A sum of squares for a cluster–Ising model on the complete bipartite graph of 3 + 4 sites

Each site has a spin ½ with Pauli matrices X, Y, Z, and a string is a product of these. Enclose the lowest eigenvalue E₀ of
  (a) H = −X₁Z₄Z₅Z₆Z₇ − X₂Z₄Z₅Z₆Z₇ − X₃Z₄Z₅Z₆Z₇ − 2Z₁Z₂Z₃X₄ − 2Z₁Z₂Z₃X₅ − 2Z₁Z₂Z₃X₆ − 2Z₁Z₂Z₃X₇ + 4Z₁Z₄ + 4Z₁Z₅ + 2Z₁Z₆ + 2Z₁Z₇ + 4Z₂Z₄ + 4Z₂Z₅ + 2Z₂Z₆ + 2Z₂Z₇ + 4Z₃Z₄ + 4Z₃Z₅ + 2Z₃Z₆ + 2Z₃Z₇
  (b) H = −3X₁Z₄Z₅Z₆Z₇ − 3X₂Z₄Z₅Z₆Z₇ − 3X₃Z₄Z₅Z₆Z₇ − Z₁Z₂Z₃X₄ − Z₁Z₂Z₃X₅ − Z₁Z₂Z₃X₆ − Z₁Z₂Z₃X₇ + 2Z₁Z₄ + 2Z₁Z₅ + 2Z₁Z₆ + 2Z₁Z₇ + 2Z₂Z₄ + 2Z₂Z₅ + 2Z₂Z₆ + 2Z₂Z₇ + 2Z₃Z₄ + 2Z₃Z₅ + 2Z₃Z₆ + 2Z₃Z₇

Bounds are rounded outwards (lower ones down, upper ones up). Unless stated otherwise, percentages come from the rounded numbers as printed.

(a) Giving each term its own lowest eigenvalue, E₀ ≥ −47. The aim is to write the energy as a constant plus squares A†A, whose means cannot be negative. H is unchanged by the site permutations (1 2 3), (1 2), (4 5) and (6 7). Average the ground state over the group that these generate, and write ≃ between operators that then have equal means. Then H ≃ −3X₁Z₄Z₅Z₆Z₇ − 4Z₁Z₂Z₃X₄ − 4Z₁Z₂Z₃X₆ + 24Z₁Z₄ + 12Z₁Z₆. In A†A, two strings with real coefficients leave a cross term only if they commute, and a relative factor i reverses that. Take
  A₁ = 9 − X₃Z₄Z₅Z₆Z₇ + 8Z₃Z₅ − iZ₂Z₃Y₅ + 3iZ₁Z₂Y₇ − 3iZ₁Z₃Y₇
    A₁†A₁ = 165 − 18X₃Z₄Z₅Z₆Z₇ + 144Z₃Z₅ − 6Z₁Z₂X₃Z₄Z₅Z₆X₇ − 16Z₂X₅ − 6Z₁Z₃Y₅Y₇ + 6Z₁Z₂Y₅Y₇ − 18Z₂Z₃ ≃ 165 − 18X₁Z₄Z₅Z₆Z₇ + 144Z₁Z₄ − 6Z₁Z₂X₃Z₄Z₅Z₆X₇ − 16Z₁X₄ − 18Z₁Z₂
  A₂ = 9 − X₁Z₄Z₅Z₆Z₇ + 8Z₁Z₇ − 3iZ₂Z₃Y₇
    A₂†A₂ = 155 − 18X₁Z₄Z₅Z₆Z₇ + 144Z₁Z₇ + 6X₁Z₂Z₃Z₄Z₅Z₆X₇ − 48Z₁Z₂Z₃X₇ ≃ 155 − 18X₁Z₄Z₅Z₆Z₇ + 144Z₁Z₆ + 6Z₁Z₂X₃Z₄Z₅Z₆X₇ − 48Z₁Z₂Z₃X₆
  A₃ = 8Z₁Z₄ + iZ₁Z₂Y₄ − 3iZ₂Z₃Y₄ + 2Z₁Z₂ + 6Z₁Z₃
    A₃†A₃ = 114 + 16Z₂X₄ − 48Z₁Z₂Z₃X₄ + 32Z₂Z₄ + 96Z₃Z₄ − 6Z₁Z₃ + 24Z₂Z₃ ≃ 114 + 16Z₁X₄ − 48Z₁Z₂Z₃X₄ + 128Z₁Z₄ + 18Z₁Z₂
Let W = A₁†A₁ + A₂†A₂ + A₃†A₃, and compare it with the energy term by term:
operator | coefficient in W | in 12H
X₁Z₄Z₅Z₆Z₇ | −18 − 18 = −36 | −36
Z₁Z₂Z₃X₄ | −48 | −48
Z₁Z₂Z₃X₆ | −48 | −48
Z₁Z₄ | 144 + 128 = 272 | 288
Z₁Z₆ | 144 | 144
Z₁Z₂X₃Z₄Z₅Z₆X₇ | −6 + 6 = 0 | 0
Z₁X₄ | −16 + 16 = 0 | 0
Z₁Z₂ | −18 + 18 = 0 | 0
1 | 165 + 155 + 114 = 434 | 0
So 12H ≃ W − 434 + 16Z₁Z₄. As ⟨W⟩ ≥ 0 and no string's mean exceeds 1 in size, E₀ ≥ (−434 − 16)/12 = −75/2 = −37.5.

For an upper bound, take these blocks side by side (unnormalized, with Z = 1 on ↑):
  7|↓↑↑⟩ − |↓↑↓⟩ − |↓↓↑⟩ on sites 1, 5 and 6, with ⟨Z₁⟩ = −1, ⟨Z₅⟩ = ⟨Z₆⟩ = 49/51, ⟨Z₁X₅⟩ = ⟨Z₁X₆⟩ = 14/51, ⟨Z₁Z₅⟩ = ⟨Z₁Z₆⟩ = −49/51, ⟨Z₅Z₆⟩ = 47/51, ⟨X₁Z₅Z₆⟩ = 0
  |↓↓↑⟩ on sites 2, 3 and 4, with ⟨Z₂⟩ = ⟨Z₃⟩ = ⟨Z₂Z₄⟩ = ⟨Z₃Z₄⟩ = −1, ⟨Z₄⟩ = ⟨Z₂Z₃⟩ = 1, ⟨X₂Z₄⟩ = ⟨X₃Z₄⟩ = ⟨Z₂Z₃X₄⟩ = 0
  5|↑⟩ − |↓⟩ on site 7, with ⟨X₇⟩ = −5/13, ⟨Z₇⟩ = 12/13
A term's mean is the product of its parts' means in the blocks. This gives ⟨H⟩ = −2·(14/51) − 2·(14/51) − 2·(−1)·(−5/13) + 4·(−1) + 4·(−49/51) + 2·(−49/51) + 2·(−1)·(12/13) + 4·(−1) + 4·(−1)·(49/51) + 2·(−1)·(49/51) + 2·(−1)·(12/13) + 4·(−1) + 4·(−1)·(49/51) + 2·(−1)·(49/51) + 2·(−1)·(12/13) ≤ −36.6998.

Hence −37.5 ≤ E₀ ≤ −36.6998, a gap of 2.2% of the trial energy's depth below the spectrum's mean (at 0). Numerically (uncertified) E₀ ≈ −37.1097, so the upper bound has 51% of the slack. Of the unrounded lower bound's slack in the ground state, in shares rounded to add up, the squares in turn hold 31%, 47%, 16%, and the leftover terms 6%.

(b) Term by term, E₀ ≥ −37. H is unchanged by the site permutations (4 5 6 7), (1 2), (1 3) and (4 5). Average the ground state over the group that these generate, and write ≃ between operators that then have equal means. Then H ≃ −9X₁Z₄Z₅Z₆Z₇ − 4Z₁Z₂Z₃X₄ + 24Z₁Z₄. Take
  A₁ = 11 − 4X₁Z₄Z₅Z₆Z₇ + 10Z₁Z₇ − iZ₁Z₃Y₅ + iZ₂Z₃Y₅ − iZ₁Z₃Y₆ + iZ₂Z₃Y₆ + iZ₁Z₂Y₇ − iZ₁Z₃Y₇ − 2iZ₂Z₃Y₇ + Z₁Z₂
    A₁†A₁ = 248 − 88X₁Z₄Z₅Z₆Z₇ + 220Z₁Z₇ + 22Z₁Z₂ − 8X₁Z₂Z₃Z₄X₅Z₆Z₇ − 8X₁Z₂Z₃Z₄Z₅X₆Z₇ + 16X₁Z₂Z₃Z₄Z₅Z₆X₇ + 20Z₂X₇ − 20Z₃X₇ − 40Z₁Z₂Z₃X₇ + 20Z₂Z₇ + 4Y₅Y₆ − 4Z₁Z₂Y₅Y₆ − 2Z₂Z₃Y₅Y₇ − 2Y₅Y₇ + 2Z₁Z₂Y₅Y₇ + 2Z₁Z₃Y₅Y₇ − 2Z₂Z₃Y₆Y₇ − 2Y₆Y₇ + 2Z₁Z₂Y₆Y₇ + 2Z₁Z₃Y₆Y₇ − 2Z₂Z₃ − 4Z₁Z₃ ≃ 248 − 88X₁Z₄Z₅Z₆Z₇ + 240Z₁Z₄ + 16Z₁Z₂ − 40Z₁Z₂Z₃X₄
Let W = A₁†A₁:
operator | in W | in 10H
X₁Z₄Z₅Z₆Z₇ | −88 | −90
Z₁Z₂Z₃X₄ | −40 | −40
Z₁Z₄ | 240 | 240
Z₁Z₂ | 16 | 0
1 | 248 | 0
So 10H ≃ W − 248 − 2X₁Z₄Z₅Z₆Z₇ − 16Z₁Z₂. Thus E₀ ≥ (−248 − 2 − 16)/10 = −133/5 = −26.6.

For an upper bound, take these blocks side by side:
  6|↑↑↓⟩ + |↑↓↓⟩ + |↓↑↓⟩ on sites 1, 2 and 5, with ⟨Z₁⟩ = ⟨Z₂⟩ = 18/19, ⟨Z₅⟩ = −1, ⟨X₁Z₅⟩ = ⟨X₂Z₅⟩ = −6/19, ⟨Z₁Z₂⟩ = 17/19, ⟨Z₁Z₅⟩ = ⟨Z₂Z₅⟩ = −18/19, ⟨Z₁Z₂X₅⟩ = 0
  5|↑⟩ + |↓⟩ on site 3, with ⟨X₃⟩ = 5/13, ⟨Z₃⟩ = 12/13
  |↓↓↓⟩ on sites 4, 6 and 7, with ⟨X₄⟩ = ⟨X₆⟩ = ⟨X₇⟩ = 0, ⟨Z₄⟩ = ⟨Z₆⟩ = ⟨Z₇⟩ = ⟨Z₄Z₆Z₇⟩ = −1
This gives ⟨H⟩ = −3·(−6/19)·(−1) − 3·(−6/19)·(−1) − 3·(5/13)·(−1)·(−1) + 2·(18/19)·(−1) + 2·(−18/19) + 2·(18/19)·(−1) + 2·(18/19)·(−1) + 2·(18/19)·(−1) + 2·(−18/19) + 2·(18/19)·(−1) + 2·(18/19)·(−1) + 2·(12/13)·(−1) + 2·(12/13)·(−1) + 2·(12/13)·(−1) + 2·(12/13)·(−1) = −6321/247 ≤ −25.5910.

Hence −26.6 ≤ E₀ ≤ −25.5910, a gap of 3.9% of the trial energy's depth below the spectrum's mean (at 0). Numerically E₀ ≈ −25.9970, so the lower bound has 60% of the slack.